Making a bootstrap see the offset charge of a Cooper-pair box with Josephson energy −0.5 cos φ

An island has H = 4(n − g)² + V in units of e²/2C, with V = −0.5 cos φ and offset charge g = 0.1. The phase has period 2π, and n = −i d/dφ counts Cooper pairs, with no cut-off. Bound the ground energy E₀.

Bounds, including those on the charging energy, ε and the shift, are rounded outwards (lower ones down, upper ones up). Gaps and percentages come from the printed numbers.

The charging energy is 4n² − 0.8n + 0.04. With u = exp(iφ), n − g has the same commutators as n, so squares alone can't prove more than the ground energy at g = 0. But charges are integers, which makes P = n(n − 1) nonnegative.

Subtracting
  0.6n(n − 1)
leaves the charging energy 3.4n² − 0.2n + 0.04, which is at least 0.037 for all real n. Its offset can only raise the energy, so E₀ ≥ 0.037 + min ε, where ε is the local energy of any exp F under 3.4n² + V. Take
  F = 0.14 cos φ
  ∂F = −0.14 sin φ
  ε = −0.03332 − 0.024 cos φ + 0.03332 cos 2φ
A sum of squares proves ε ≥ −0.069, so E₀ ≥ −0.032. On the charge states −1, 0, 1, 2,
  H = [4.84, −0.25, 0, 0; −0.25, 0.04, −0.25, 0; 0, −0.25, 3.24, −0.25; 0, 0, −0.25, 14.44],
and the vector (0.05, 1, 0.08, 0) gives E₀ ≤ 0.00777.

Level L imposes ⟨O†O⟩ ≥ 0 on products of up to L of V's exponentials, or up to L − 1 and one charge, and ⟨O†PO⟩ ≥ 0 on products of up to L − 1. The duals are checked exactly. The gap is the distance to the best upper bound, relative to the shift E₀(g) − E₀(0) ≈ 0.0387.

L | free moments | lower bound without P | with P | gap | seconds
1 | 5 | −0.060 | −0.031 | 1.0 | 0.01
2 | 11 | −0.03115 | 0.00753 | 0.0043 | 0.02
3 | 17 | −0.03103970 | 0.00769428 | 1.2×10⁻⁵ | 0.03
4 | 23 | −0.031039397 | 0.007694729 | 5.2×10⁻⁸ | 0.04

A trial state with |n| ≤ 30 gives E₀ ≤ 0.007694731. At g = 0, the last bound without P and a similar trial state put E₀(0) in [−0.031039397, −0.031039395], so the shift lies in [0.038734124, 0.038734128]. At level 2 the heaviest term with P is about 0.79 O†PO, with O ≈ 1 − 0.1u⁻¹, rounded to tenths and without any smaller terms.

kept at level 2 (selected cases) | lower bound | part of the full gain
no P | −0.03115 | 0%
only ⟨P⟩ ≥ 0 | 0.00159 | 84.6%
everything | 0.00753 | 100%

The last optimum without P has ⟨n⟩ = g and ⟨n(n − 1)⟩ = −0.082, which no integer charge allows.

As the offset varies:

g | E₀, from level 2 and a trial state
0.2 | [0.12295, 0.12321]
0.3 | [0.31179, 0.31225]
0.4 | [0.55934, 0.55988]
0.5 | [0.742335, 0.742429]